A particle in a polyomino of 17 squares

· · · A B ·
C D E F G ·
H I J K L M
N O P · Q ·

A to Q are unit squares. Bound the lowest eigenvalue λ of the continuum −∇² in the lettered region, with ψ = 0 on its walls. How much does λ rise when one square is removed?

Bounds, including those on each rise, are rounded outwards (lower ones down, upper ones up). Gaps and rises come from the printed bounds.

Enlarging the region lowers λ, so the enclosing 6×4 box gives λ ≥ π²(1/36 + 1/16) ≥ 0.8910. Rounding it into a disc of the same area 17 also lowers it (Faber–Krahn), so λ ≥ 2.4048²π/17 ≥ 1.068. Along a wall-to-wall chord of length ℓ, the kinetic energy is at least π²/ℓ² per unit probability. Summed over the axis-parallel chords through a point, 1/ℓ² is 1/36 + 1/16 = 13/144 in L; 1/25 + 1/16 = 41/400 in G; 1/36 + 1/9 = 5/36 in H, I, J and K; 1/25 + 1/9 = 34/225 in C, D, E and F; 1/9 + 1/9 = 2/9 in N, O and P; 1/16 + 1/4 = 5/16 in B; and no less in A, M and Q. So λ ≥ 13π²/144 ≥ 0.8910.

The inscribed 3×3 rectangle CDEHIJNOP gives λ ≤ 2π²/9 ≤ 2.194. A better trial state mixes the normalized ground states of three rectangles, each extended by zero: u₁ on CDEHIJNOP (3×3, level 2.194), u₂ on CDEFGHIJKL (5×2, level 2.863) and u₃ on ABFGKL (2×3, level 3.565). Where they overlap, (∫uᵢuⱼ, ∫∇uᵢ·∇uⱼ) is (0.593, 0.886) for u₁u₂; (0.369, 0.551) for u₂u₃. These are rounded to the safe side, and ψ = 10u₁ + 4u₂ + u₃ has ∫ψ² ≥ 167.392 and ∫|∇ψ|² ≤ 344.061, so λ ≤ 2.056.

Hersch's method gives each shared edge its own number p, and adds p∫ψ² over that edge to the energy on one side and −p∫ψ² on the other, which changes nothing in total. Each square then separates into intervals with these Robin coefficients at their ends (∞ at walls), and λ is at least the lowest square's level. The table gives each interval's two coefficients and its ground state, with rounded constants and coordinates measured within the square, and adds up the exact levels, each rounded down.

square | x ends: ground state | y ends: ground state | level ≥
A | (∞, 0.64): sin(1.90x) | (−1.55, ∞): sinh(1.36(1−y)) | 3.595 − 1.843 = 1.752
B | (−0.64, ∞): sin(1.00(1−x)) | (−0.74, ∞): sin(0.861(1−y)) | 1.005 + 0.740 = 1.745
C | (∞, −0.78): sin(0.795x) | (−0.6, ∞): sin(1.05(1−y)) | 0.631 + 1.108 = 1.739
D | (0.78, −0.07): cos(0.725x − 0.82) | (−0.56, ∞): sin(1.10(1−y)) | 0.526 + 1.209 = 1.735
E | (0.07, −0.15): cosh(0.305x + 0.23) | (−0.3, ∞): sin(1.35(1−y)) | −0.093 + 1.829 = 1.736
F | (0.15, 0.65): cos(0.837x − 0.18) | (0.03, 1.55): sin(1.02(1−y) + 0.58) | 0.701 + 1.037 = 1.738
G | (−0.65, ∞): sin(0.990(1−x)) | (0.15, 0.74): cos(0.873y − 0.17) | 0.979 + 0.762 = 1.741
H | (∞, −0.77): sin(0.812x) | (0.61, 0.6): cos(1.05y − 0.53) | 0.659 + 1.097 = 1.756
I | (0.77, 0.03): cos(0.802x − 0.76) | (0.64, 0.56): cos(1.04y − 0.55) | 0.643 + 1.087 = 1.730
J | (−0.03, 0.73): cos(0.739x + 0.041) | (1.17, 0.3): cos(1.09y − 0.82) | 0.545 + 1.187 = 1.732
K | (−0.73, 0.46): cosh(0.814(1−x) + 0.64) | (∞, −0.03): sin(1.55y) | −0.663 + 2.407 = 1.744
L | (−0.46, 2.87): sin(0.770(1−x) + 0.26) | (2.87, −0.15): sin(1.07y + 0.36) | 0.593 + 1.153 = 1.746
M | (−2.87, ∞): sinh(2.85(1−x)) | (∞, ∞): sin(πy) | −8.128 + 9.869 = 1.741
N | (∞, −0.77): sin(0.812x) | (∞, −0.61): sin(1.04y) | 0.659 + 1.082 = 1.741
O | (0.77, 0.1): cos(0.852x − 0.73) | (∞, −0.64): sin(1.00y) | 0.725 + 1.005 = 1.730
P | (−0.1, ∞): sin(1.50(1−x)) | (∞, −1.17): sinh(0.726y) | 2.263 − 0.528 = 1.735
Q | (∞, ∞): sin(πx) | (∞, −2.87): sinh(2.85y) | 9.869 − 8.128 = 1.741

Hence λ ≥ 1.730, set by I and O. Subdividing tightens this. Each row below uses the optimal p on its grid for the lower bound, and Rayleigh–Ritz with piecewise biquadratic functions for the upper one. Graded parts grow as 1:3:5:… from both ends.

parts per side | numbers p | functions | lower | upper | gap/upper | time
1 | 23 | 47 | 1.736 | 1.860 | 6.7% | 10 ms
2 equal | 114 | 229 | 1.789 | 1.848 | 3.2% | 30 ms
4 equal | 500 | 1001 | 1.817 | 1.844 | 1.5% | 60 ms
8 equal | 2088 | 4177 | 1.830 | 1.842 | 0.65% | 0.2 s
8 graded | 2088 | 4177 | 1.8349 | 1.8411 | 0.34% | 0.2 s
16 graded | 8528 | 17057 | 1.8391 | 1.8410 | 0.10% | 1.3 s

The certificate's 1.730 closes 86% of the gap between Faber–Krahn's 1.068 and the upper bound 1.8410.

Removing a square can only raise λ. The same method encloses the new level, here for seven of the squares, favouring the well-occupied ones, beside the (uncertified) probability that each held before. Rises are measured from [1.8391, 1.8410].

removed | probability | lower | upper | rise
C | 2.0% | 2.073 | 2.080 | 12% to 14%
D | 8.8% | 2.473 | 2.483 | 34% to 36%
E | 9.6% | 2.689 | 2.694 | 46% to 47%
I | 25% | 2.553 | 2.561 | 38% to 40%
J | 20% | 3.110 | 3.120 | 68% to 70%
K | 5.6% | 2.169 | 2.170 | 17% to 18%
O | 7.1% | 2.302 | 2.309 | 25% to 26%